Cutting a benzenoid C₃₄H₂₀ cation of eight rings into fragments: lower bounds in the Hubbard model

The neutral parent is C₃₄H₂₀, with the SMILES c1ccc2c(c1)c1ccccc1c1c2ccc2ccc3c4ccccc4c4ccccc4c3c21. Its 34 carbons, numbered in that order, have one π orbital each, and the 41 bonds are 1–2–3–4–5–6, 7–8–…–34, 1–6, 4–14, 5–7, 7–12, 13–34, 17–34, 20–33, 21–26 and 27–32. The Hamiltonian is H = −t Σ hᵢⱼ + U Σ nᵢ↑nᵢ↓, where hᵢⱼ = Σσ (c†ᵢσ cⱼσ + h.c.) hops along a bond. Here t = 1 and U = 2, so energies are in units of t.

We bound E₀, the lowest energy of this finite lattice model with 33 π electrons, using interacting pieces of at most six atoms.

Bounds are rounded outwards (lower ones down, upper ones up, after a tiny safety margin that can shift even round values), unless marked “about”. Gaps and percentages come from the printed numbers.

From above, the best determinant found gives −31.837 and a matrix-product state of bond dimension 300 gives E₀ ≤ −33.873, with a hopping energy of −45.7. For a lower bound, put xᵢ = nᵢ − 1 and qᵢ = xᵢ²/2. Since Σxᵢ = −1, the on-site terms equal 2Σqᵢ − 1, and any multiple μ(Σxᵢ + 1) can be subtracted. If H is cut into pieces, E₀ is at least the sum of their lowest eigenvalues, each taken over all electron numbers N and spins S (Anderson's bound).

Start with the bonds. Each term is shared equally among those of the 41 pieces that contain it. Here μ = −2.4, which leaves a constant of 1.4. Like pieces share a row.

piece | how many | N, S | energy ≥
−h₁₂ + q₁ + q₂ + 1.2(x₁ + x₂) | 14 | 1, 1/2 | −1.701
−h₃₄ + q₃ + (2/3)q₄ + 1.2x₃ + 0.8x₄ | 12 | 2, 0 | −1.653
−h₄₅ + (2/3)(q₄ + q₅) + 0.8(x₄ + x₅) | 15 | 2, 0 | −1.695

So E₀ ≥ 1.4 − 14×1.701 − 12×1.653 − 15×1.695 = −67.675. The pieces' ground states disagree: ⟨q₃⟩ is 0.206 in {3, 4} but 0.250 in {2, 3} (the symmetry-averaged trial state has 0.181). Moving a little of a term to the piece where it contributes the higher energy raises the sum.

The next table tunes the shares, then adds a free-electron piece that spans the whole graph (its minimum is −Σ|one-electron levels|), and then lets overlapping pieces trade terms Sᵢ·Sⱼ, xᵢxⱼ and longer hops that cancel in the sum. Each entry has its own tuned μ.

pieces | how many | atoms in each | equal | tuned | free piece | trades | gap/hopping energy | seconds
bonds | 41 | 2 | −65.92 | −65.66 | −44.35 | −44.35 | 23% | 4.1
stars (an atom and its neighbours) | 34 | 3–4 | −41.52 | −39.00 | −38.60 | −38.16 | 9.4% | 7.4
connected triples | 62 | 3 | −46.28 | −44.43 | −40.13 | −39.74 | 13% | 13
hexagons | 8 | 6 | −41.70 | −41.53 | −37.76 | −37.48 | 7.9% | 15
connected sets of four | 112 | 4 | −47.00 | −38.54 | −38.11 | −36.84 | 6.5% | 96
bonds with all their neighbours | 41 | 4–6 | −41.87 | −38.34 | −37.84 | −35.76 | 4.1% | 87

For the bonds with all their neighbours, the three steps remove 44%, 6% and 26% of the equal shares' gap. The connected sets of four end above the hexagons, although the latter have up to six atoms. Without the free piece, the tuned bonds do worse than simply dropping U, which gives about −47.82.

Here is a whole certificate on the hexagons, with the shares from the column “free piece” rounded. Here μ = −0.7, which leaves a constant of −0.3. Copies are images under the twofold symmetry of H. A piece's slack is its mean in the symmetry-averaged trial state less its bound.

piece | copies | N, S | energy ≥ | slack
−0.9(h₁₂ + h₁₆ + h₂₃) − 0.5(h₃₄ + h₅₆) − 0.3h₄₅ + 2(q₁ + q₂ + q₃ + q₆) + 1.6(q₄ + q₅) + 0.6(x₁ + x₂ + x₃ + x₆) + 0.5(x₄ + x₅) | 2 | 6, 0 | −3.130 | 0.271
−0.1(h₄₅ + h₄,₁₄ + h₅₇ + h₇,₁₂ + h₁₃,₁₄) − 0.2h₁₂,₁₃ + 0.4(q₄ + q₅ + q₇) + 0.3q₁₂ + 0.9q₁₃ + 0.5q₁₄ + 0.1(x₄ + x₅ + x₇ + x₁₂) + 0.2(x₁₃ + x₁₄) | 2 | 6, 0 | −0.452 | 0.328
−0.5h₇₈ − 0.3h₇,₁₂ − 0.9(h₈₉ + h₉,₁₀ + h₁₀,₁₁) − 0.6h₁₁,₁₂ + 1.6q₇ + 2(q₈ + q₉ + q₁₀ + q₁₁) + 1.7q₁₂ + 0.5(x₇ + x₁₂) + 0.6(x₈ + x₉ + x₁₀ + x₁₁) | 2 | 6, 0 | −3.226 | 0.286
−0.2(h₁₃,₁₄ + h₁₃,₃₄ + h₁₇,₃₄) − 0.5(h₁₄,₁₅ + h₁₆,₁₇) − 0.8h₁₅,₁₆ + 1.1q₁₃ + 1.5q₁₄ + 2(q₁₅ + q₁₆) + q₁₇ + q₃₄ + 0.4(x₁₃ + x₁₄) + 0.6(x₁₅ + x₁₆) + 0.3(x₁₇ + x₃₄) | 2 | 5, 1/2 | −1.661 | 0.436
−0.1(h₁₂ + h₁₆ + h₂₃ + h₈₉ + h₉,₁₀ + h₁₀,₁₁ + h₂₂,₂₃ + h₂₃,₂₄ + h₂₄,₂₅ + h₂₈,₂₉ + h₂₉,₃₀ + h₃₀,₃₁) − 0.5(h₃₄ + h₅₆ + h₇₈ + h₁₄,₁₅ + h₁₆,₁₇ + h₁₇,₁₈ + h₁₉,₂₀ + h₂₁,₂₂ + h₂₅,₂₆ + h₂₇,₂₈) − 0.6(h₄₅ + h₇,₁₂ + h₁₇,₃₄ + h₂₁,₂₆ + h₂₇,₃₂) − 0.9(h₄,₁₄ + h₅₇ + h₂₀,₂₁ + h₂₆,₂₇) − 0.4(h₁₁,₁₂ + h₃₁,₃₂) − 0.8(h₁₂,₁₃ + h₁₃,₃₄ + h₃₂,₃₃ + h₃₃,₃₄) − 0.7(h₁₃,₁₄ + h₂₀,₃₃) − 0.2(h₁₅,₁₆ + h₁₈,₁₉) + 0.1(x₁ + x₂ + x₃ + x₄ + x₅ + x₆ + x₇ + x₈ + x₉ + x₁₀ + x₁₁ + x₁₂ + x₁₃ + x₁₄ + x₁₅ + x₁₆ + x₁₇ + x₁₈ + x₁₉ + x₂₀ + x₂₁ + x₂₂ + x₂₃ + x₂₄ + x₂₅ + x₂₆ + x₂₇ + x₂₈ + x₂₉ + x₃₀ + x₃₁ + x₃₂ + x₃₃ + x₃₄) | 1 | free | −20.758 | 1.479

So E₀ ≥ −0.3 − 2×3.130 − 2×0.452 − 2×3.226 − 2×1.661 − 20.758 = −37.996. The slacks of all copies add up to 4.121, which is this certificate's gap up to rounding, and 36% of that lies in the free piece. The best entry in the table of all the cuts gives −35.76 ≤ E₀ ≤ −33.873.